Partition function of an Ising ferromagnet on a sawtooth ring of 9 triangles

Spins σ = ±1 on sites a to r have H = −ΣJσσ′ over 27 bonds.
J = 1: ab, ac, aq, ar, bc, cd, ce, de, ef, eg, fg, gh, gi, hi, ij, ik, jk, kl, km, lm, mn, mo, no, op, oq, pq, qr
Bound ln Z at kT = 2.

Bounds are rounded outwards (lower ones down, upper ones up), and the gaps between them come from the printed numbers.

As a trial state, keep only the tree ac, aq, ar, bc, cd, eg, fg, gi, hi, ij, ik, kl, km, mo, no, op, oq. Correlations multiply along it, with t = tanh(1/2) = 0.4621, so the other bonds' J⟨σσ⟩ are: ab via c, t²; ce via aqomkig, t⁸; de via caqomkig, t⁹; ef via g, t²; gh via i, t²; jk via i, t²; lm via k, t²; mn via o, t²; pq via o, t²; qr via a, t². Gibbs–Bogoliubov adds (8t² + t⁸ + t⁹)/T to 18 ln 2 + 17 ln cosh(1/2), so ln Z ≥ 15.374. Retuning the tree's correlations gives 15.877, with oq moving most, to 0.73.

If a random tree contains each bond with probability ρ, then H is the mean of tree models with couplings J/ρ, and convexity bounds ln Z from above. With the two trees
ab, ac, ar, ce, de, ef, fg, gh, hi, ik, jk, kl, mn, no, op, pq, qr
ab, aq, bc, cd, eg, fg, gh, gi, ij, ik, km, lm, mo, no, oq, pq, qr
equally likely, ln Z ≤ 18 ln 2 + 7 ln cosh(1/2) + 10 ln cosh(1) ≤ 17.656. Over all 118,098 spanning trees, ρ is the effective resistance: 16/27 on ac, aq, ce, eg, gi, ik, km, mo, oq; 35/54 on ab, ar, bc, cd, de, ef, fg, gh, hi, ij, jk, kl, lm, mn, no, op, pq, qr. That gives 17.359.

Any n sites can hold Σρ ≤ n − 1, and within that limit the best ρ evens out |J|/ρ. The densest part is the whole graph, with Σ|J| = 27 for 17 tree bonds. So ln Z ≤ 18 ln 2 + 17 ln cosh(27/34) ≤ 17.354, whatever the signs.

Splitting Z by the relative signs of some spins merges them into one, which feels the sum of their fields. Each line bounds one branch's ln Z with its own best ρ, after any constant ΣJσσ′/T among the merged spins.
a = b: field 2c + q + r; 1/2 + 17 ln 2 + ln cosh(1) + 15 ln cosh(4/5) ≤ 17.079
a = −b: field q + r; −1/2 + 17 ln 2 + 16 ln cosh(3/4) ≤ 15.416
a = b = r: field 2c + 2q; 1 + 16 ln 2 + 2 ln cosh(1) + 13 ln cosh(21/26) ≤ 16.8044
a = b = −r: field 2c; 16 ln 2 + ln cosh(1) + 14 ln cosh(3/4) ≤ 15.1399
a = −b = r: field 2q; 16 ln 2 + ln cosh(1) + 14 ln cosh(3/4) ≤ 15.1399
a = −b = −r: field 0; −1 + 16 ln 2 + 14 ln cosh(3/4) ≤ 13.7061
a = b = r = c: field d + e + 2q; 2 + 15 ln 2 + ln cosh(1) + 13 ln cosh(21/26) ≤ 16.6775
a = b = r = −c: field −d − e + 2q; 15 ln 2 + ln cosh(1) + 13 ln cosh(21/26) ≤ 14.6775
a = b = −r = c: field d + e; 1 + 15 ln 2 + 14 ln cosh(3/4) ≤ 15.0130
a = b = −r = −c: field −d − e; −1 + 15 ln 2 + 14 ln cosh(3/4) ≤ 13.0130
a = −b = r = c: field d + e + 2q; 15 ln 2 + ln cosh(1) + 13 ln cosh(21/26) ≤ 14.6775
a = −b = r = −c: field −d − e + 2q; 15 ln 2 + ln cosh(1) + 13 ln cosh(21/26) ≤ 14.6775
a = −b = −r = c: field d + e; −1 + 15 ln 2 + 14 ln cosh(3/4) ≤ 13.0130
a = −b = −r = −c: field −d − e; −1 + 15 ln 2 + 14 ln cosh(3/4) ≤ 13.0130
The table sums Z over these branches and those of further splits, giving each its own retuned tree for the lower bound. The spins are picked greedily for the upper bound, in an untimed search. Gaps are relative to ln Z − 18 ln 2, which by enumeration is 4.102.
spins merged | ln Z ≥ | ln Z ≤ | gap | time
ab | 15.982 | 17.253 | 31% | 0.2 s
abr | 16.075 | 17.158 | 26% | 0.3 s
abrc | 16.044 | 17.192 | 28% | 0.5 s
abrcd | 16.135 | 17.098 | 23% | 0.9 s
abrcde | 16.115 | 17.132 | 25% | 2 s
abrcdef | 16.203 | 17.038 | 20% | 3 s
abrcdefg | 16.193 | 17.072 | 21% | 6 s

Of nine rings of 3 bonds, none is frustrated. Enumeration gives the levels −27 (×2), −23 (×18), −19 (×360), −15 (×2184), … and ln Z = 16.579. Bethe's choice ρ = 1 gives 15.720, which the bounds already show to be too low. At other temperatures, without branching, ln Z is bounded as follows.
T | tree ≥ | exact | reweighted ≤
8 | 12.62 | 12.70 | 12.81
4 | 13.15 | 13.44 | 13.79
1 | 27.85 | 27.90 | 28.39
1/2 | 54.69 | 54.70 | 54.73